Density-matrix conditions for tetrathiafulvalene in the extended Hubbard model

The molecule is C₆H₄S₄, with the SMILES C1=CSC(=C2SC=CS2)S1. Its 10 heavy atoms, numbered in that order, have one π orbital each, and the 11 bonds are 1–2–…–9, 1–10, 4–10 and 5–9. The Hamiltonian is H = −t Σ hᵢⱼ + Σ εᵢnᵢ + U Σ nᵢ↑nᵢ↓ + V Σ (nᵢ − zᵢ)(nⱼ − zⱼ), where hᵢⱼ = Σσ (c†ᵢσ cⱼσ + h.c.) hops along a bond. Here t = 1, U = 3 and V = 0.5 on the bonds, so energies are in units of t. The site energy εᵢ is −2.5 on sulfurs 3, 6, 9 and 10, and 0 elsewhere. The core charge zᵢ is 2 on atoms 3, 6, 9 and 10, and 1 elsewhere.

We bound E₀, the lowest energy of this finite lattice model with 14 π electrons and any spin, by minimizing ⟨H⟩ under conditions that every two-electron density matrix obeys. The dual solutions are verified in interval arithmetic.

Bounds are rounded outwards (lower ones down, upper ones up). Gaps, gains and their percentages come from the printed numbers.

The Hückel levels are −3.637, −3.377, −2.766 (twice), −1, −0.670, 0.137, 1.266 (twice) and 1.547, so 14 free electrons close a shell below a gap of 1.129. The best determinant found, which breaks spin symmetry with |n↑ − n↓| up to 0.43, gives E₀ ≤ −13.3887 and a Lanczos vector of spin 0 over 14,400 determinants gives E₀ ≤ −14.1636, a correlation energy of 0.7749.

Averaged over spin rotations and the eight permutations of the atoms that preserve H, the one- and two-electron density matrices have 466 distinct entries, which fix ⟨H⟩ and are tied by ⟨Σnᵢ⟩ = 14 and ⟨c†c(Σnᵢ − 14)⟩ = 0. Condition D asks for ⟨A†A⟩ ≥ 0 for every combination A of products cc, which gives blocks of 55 singlet and 45 triplet pairs. Alone, it lets all 91 electron pairs take the ground state of two electrons with the one-body terms divided by 13, after the products of charges are expanded. That energy is at least −0.7322 for a singlet and −0.7314 for a triplet, so E₀ ≥ 9.5 + 91×(−0.7322) = −57.1302. This puts 8.38 electrons in one orbital.

Q does the same for c†c†, and G for c†c less a constant, with 100 charge and 100 spin operators. T1 and T2 ask for ⟨A†A + AA†⟩ ≥ 0 with A made of ccc or of c†cc, in which three-electron terms cancel; T2 has 1000 spin-½ and 450 spin-3/2 operators. Symmetry splits the blocks further.

conditions | largest block | seconds | E₀ ≥ | gap/correlation energy
DQ | 18 | 0.8 | −14.689 | 68%
DG | 26 | 2.2 | −14.503 | 44%
DQG | 26 | 2.5 | −14.1918 | 3.6%
DQG + T1 | 83 | 12 | −14.1807 | 2.2%
DQG + T2 terms within a bond | 26 | 2.8 | −14.1918 | 3.6%
DQG + T2 terms on any two atoms | 72 | 4.3 | −14.1857 | 2.9%
DQG + T1 + T2 | 252 | 110 | −14.1662 | 0.34%

The optima found violate the missing conditions by these lowest eigenvalues, for A with a unit vector of coefficients over distinct products of spin orbitals.

optimum | Q (singlet, triplet) | G (charge, spin) | T1 (spin ½, 3/2) | T2 (spin ½, 3/2)
D | −5.9, −5.9 | −40, −50 | −6.0, −6.0 | −50, −50
DQ | imposed | −0.18, −0.12 | −0.073, −0.035 | −0.23, −0.17
DG | −0.13, −0.024 | imposed | −0.076, −0.020 | −0.13, −0.055
DQG | imposed | imposed | −0.0080, −0.0016 | −0.013, −0.0078
DQG + T1 | imposed | imposed | imposed | −0.0051, −0.0022

A most violated T2 operator at the DQG optimum has 0.5%, 67.8% and 31.7% of its weight on one, two and three atoms. Of the 0.0256 that T1 and T2 gain together, T1 alone brings 43% and T2 within bonds 0%. Taking one block out of DQG lowers its unrounded bound by 0.157 for Q's singlets, 0.128 for G's charge block, 0.044 for G's spin block, 0.015 for Q's triplets and 0.007 for D's singlets, and by under 0.001 for D's triplets. Some of the uncertified optimal moments compare with the symmetry-averaged trial state's as follows.

moment | DQ | DQG | all five | trial state
⟨n₁⟩ | 1.124 | 1.111 | 1.108 | 1.107
⟨n₃⟩ | 1.768 | 1.788 | 1.792 | 1.793
⟨n₄⟩ | 1.217 | 1.204 | 1.200 | 1.200
⟨n₁↑n₁↓⟩ | 0.195 | 0.210 | 0.209 | 0.209
⟨n₃↑n₃↓⟩ | 0.769 | 0.791 | 0.797 | 0.797
⟨n₄↑n₄↓⟩ | 0.270 | 0.279 | 0.279 | 0.279
⟨h₁₂⟩ | 1.590 | 1.516 | 1.530 | 1.532
⟨h₁,₁₀⟩ | 0.711 | 0.687 | 0.679 | 0.679
⟨h₃₄⟩ | 0.553 | 0.548 | 0.543 | 0.542
⟨h₄₅⟩ | 1.451 | 1.383 | 1.399 | 1.401
⟨S₁·S₂⟩ | −0.585 | −0.427 | −0.432 | −0.433
⟨S₁·S₁₀⟩ | −0.054 | −0.039 | −0.036 | −0.036
⟨S₃·S₄⟩ | −0.024 | −0.019 | −0.017 | −0.017
⟨S₄·S₅⟩ | −0.449 | −0.346 | −0.353 | −0.354
natural occupation 6 | 1.930 | 1.884 | 1.885 | 1.885
natural occupation 7 | 1.926 | 1.828 | 1.841 | 1.843
natural occupation 8 | 0.085 | 0.135 | 0.127 | 0.126
natural occupation 9 | 0.085 | 0.135 | 0.127 | 0.126

As the electron number N varies, the first three rungs give these lower bounds.

N | best determinant | trial spin | E₀ ≤ | DQ | DG | DQG | last gap/correlation energy
12 | −17.422 | 0 | −18.193 | −19.288 | −18.558 | −18.303 | 14%
13 | −15.630 | 1/2 | −16.324 | −17.200 | −16.868 | −16.455 | 19%
14 | −13.3887 | 0 | −14.1636 | −14.689 | −14.503 | −14.1918 | 3.6%
15 | −10.223 | 1/2 | −10.705 | −11.208 | −11.526 | −10.818 | 23%
16 | −7.020 | 0 | −7.228 | −7.453 | −7.955 | −7.244 | 7.7%